Bose–Hubbard model on the hexagonal diamond lattice at fixed chemical potential: moment bootstrap

Each site of the infinite hexagonal diamond lattice (puckered honeycomb layers, joined by axial bonds) holds any number of bosons, n = b†b. A site has 3 layer bonds and 1 axial bond.
H = −Σ_layer (b_i†b_j + h.c.) − ½ Σ_axial (b_i†b_j + h.c.) + 4 Σ n_i(n_i − 1) − 8 Σ n_i.
Bound e, the lowest energy per site over all particle numbers.

Bounds and proved ranges are rounded outwards (lower ends down, upper ends up). Gaps come from the rounded bounds.

For a first lower bound, dropping (b_i − b_j)†(b_i − b_j) ≥ 0 from every bond leaves 4n(n − 1) − (23/2)n on each site. For n = 0, 1, 2, … this convex function starts 0, −23/2, −15, −21/2, 2, so e ≥ −15.

Trial states give the upper bounds −11.445 from a mean-field product with ⟨n⟩ = 1.78 and |⟨b⟩| = 1.18; −11.510 from a product of clusters of 4 sites.

The bootstrap works with the moments of a large periodic lattice's ground state, which stays a ground state when averaged over the space group, complex conjugation and the global phase. Let 1 be a neighbour of site 0 across a layer bond and 2 be a neighbour across an axial bond, and average over the choices. Then
e = −8⟨n⟩ + 4⟨b†²b²⟩ − 3⟨b₀†b₁⟩ − ½⟨b₀†b₂⟩.
Minimizing this under constraints that the ground state obeys gives a lower bound. For any operators O, the matrix ⟨O†O′⟩ is positive (positivity), and ⟨[H, O]⟩ = 0 (stationarity). As no O can lower the energy, the matrix G(O, O′) = ½⟨O†[H, O′] + O′†[H, O]⟩ is positive too (stability). For example,
G(b, b) = 8⟨n⟩ − 8⟨b†²b²⟩ + 3⟨b₀†b₁⟩ + ½⟨b₀†b₂⟩
G(b†, b†) = −8 + 8⟨n⟩ + 8⟨b†²b²⟩ − 3⟨b₀†b₁⟩ − ½⟨b₀†b₂⟩
G(n, n) = 3⟨b₀†b₁⟩ + ½⟨b₀†b₂⟩
G(b², b²) = 8⟨b†²b²⟩ − 16⟨b†³b³⟩ + 6⟨b₀†²b₀b₁⟩ + ⟨b₀†²b₀b₂⟩
G(b†b², b†b²) = −16⟨b†³b³⟩ − 8⟨b†⁴b⁴⟩ + 6⟨b₀†²b₀b₁⟩ + ⟨b₀†²b₀b₂⟩ + 3⟨b₀†³b₀²b₁⟩ + ½⟨b₀†³b₀²b₂⟩
G(b†², b†²) = −16 + 64⟨n⟩ + 88⟨b†²b²⟩ + 16⟨b†³b³⟩ − 12⟨b₀†b₁⟩ − 2⟨b₀†b₂⟩ − 6⟨b₀†²b₀b₁⟩ − ⟨b₀†²b₀b₂⟩
G(b, b†b²) = −8⟨b†³b³⟩ + 3⟨b₀†²b₀b₁⟩ + ½⟨b₀†²b₀b₂⟩

The first rung is positivity for the operators 1, b₀², b₀³, and b, b† and n on site 0 and its 4 neighbours. Later rungs add stationarity and stability, which grow with the moments in use, and these groups of operators with their adjoints (not counting any that the first rung has):
hops (8 operators): b_i†b_j, n_j on bonds at site 0
far (24 operators): b within two steps
two-step (36 operators): b_i†b_k for two-step paths that contain site 0
cubics (42 operators): b_i, n_i b_i, n_i b_j, b_i†b_j² on the hops' bonds
pairs (17 operators): b_i², b_i b_j there
quartics (25 operators): b_i†²b_i², b_i†²b_i b_j, n_i n_j there
integers: ⟨O†(n₀ − m)(n₀ − m − 1)O′⟩ is positive, for m = 0…3 and O of degree 2 or less
Each dual certificate is checked in interval arithmetic. Its residual is controlled by a priori bounds ⟨b†ᵏbᵏ⟩ ≤ 2.5, 3.6, 3.8, 2.8, … for k = 1, 2, …, which follow from G(bᵏ, bᵏ) ≥ 0.

Each row keeps the earlier constraints. Where there was a choice, the first column shows the gap that each candidate would leave, and the best was taken. Gaps to −11.510 are relative to the size of the best trial state's hopping energy, which is 4.94.
gap if added | added | moments | largest matrix | e ≥ | gap | seconds (other candidates excluded)
– | first rung | 11 | 6 | −15.016 | 71% | 0.02
– | stationarity and stability | 22 | 6 | −15.016 | 71% | 0.03
hops 17%, far 71%, two-step 38%, cubics 25%, pairs 71%, quartics 50%, integers 71% | hops | 87 | 14 | −12.332 | 17% | 0.06
far 17%, two-step 13%, cubics 12%, pairs 13%, quartics 10%, integers 17% | quartics | 193 | 39 | −12.012 | 10% | 0.2
far 10%, two-step 7.5%, cubics 9.2%, pairs 10%, integers 9.8% | two-step | 325 | 75 | −11.881 | 7.5% | 0.4
far 7.3%, cubics 6.7%, pairs 7.5%, integers 7.4% | cubics | 551 | 75 | −11.842 | 6.7% | 1
far 5.7%, pairs 6.7%, integers 6.5% | far | 740 | 75 | −11.793 | 5.7% | 3
pairs 5.7%, integers 5.6% | integers | 754 | 75 | −11.787 | 5.6% | 3
– | pairs | 754 | 75 | −11.787 | 5.6% | 3
The last rung has 89 stationarity equations. Its gap is 12%* without quartics, 10% without stability, 7.2% without hops, 7.2% without cubics, 6.8% without two-step, 6.5% without far, 5.9% without stationarity, 5.7% without integers and still 5.6% without pairs. An asterisk means that the solver stalled short of the optimum, and the entry is the best that was certified with those constraints or some of them.

Some optimal moments of the first and last rungs follow. They are uncertified, and quantities at an optimum use their unrounded values. Extremizing a moment on the last rung, with the energy held below the best trial state's, proves a range for it. A dash marks a first-rung moment that isn't in e.
moment | first rung | last rung | proved range
⟨n⟩ | 1.94 | 1.80 | 1.66 to 1.92
⟨b†²b²⟩ | 1.82 | 1.91 | 1.57 to 2.24
⟨b₀†b₁⟩ | 1.94 | 1.45 | 1.24 to 1.56
⟨b₀†b₂⟩ | 1.94 | 1.40 | 0.69 to 1.55
⟨n₀n₁⟩ | – | 3.14 | 2.66 to 3.59
⟨b†³b³⟩ | – | 0.92 | 0.57 to 1.21
At the last optimum, G(b, b†b²)² ≤ G(b, b) G(b†b², b†b²) reads 0.200² ≤ 4.13 × 2.62. The density is strictly between 1 and 2, which excludes a Mott insulator of integer filling. In all, −11.787 ≤ e ≤ −11.510. Fitted to the last rung's moments, the operator A ≈ b₀ + 0.89n₀b₀ − 0.68 Σ_layer b_j − 0.32 Σ_axial b_j + 0.15n₀ Σ_layer b_j + 0.076n₀ Σ_axial b_j − 0.2 Σ_layer n_j b_j + 0.048 Σ_axial n_j b_j has ⟨A†A⟩ = 0.032 before rounding, against 1.8 for its first term alone, so its square is a nearly tight constraint.

With stationarity, stability, hops, quartics and two-step added, at other chemical potentials:
coefficient of Σ n | e ≥ | trial state's e | ⟨n⟩
−4 | −5.73 | −5.43 | 0.99 to 1.44
−6 | −8.54 | −8.20 | 1.26 to 1.70
−10 | −15.74 | −15.33 | 1.79 to 2.22
−12 | −20.12 | −19.68 | 2.05 to 2.48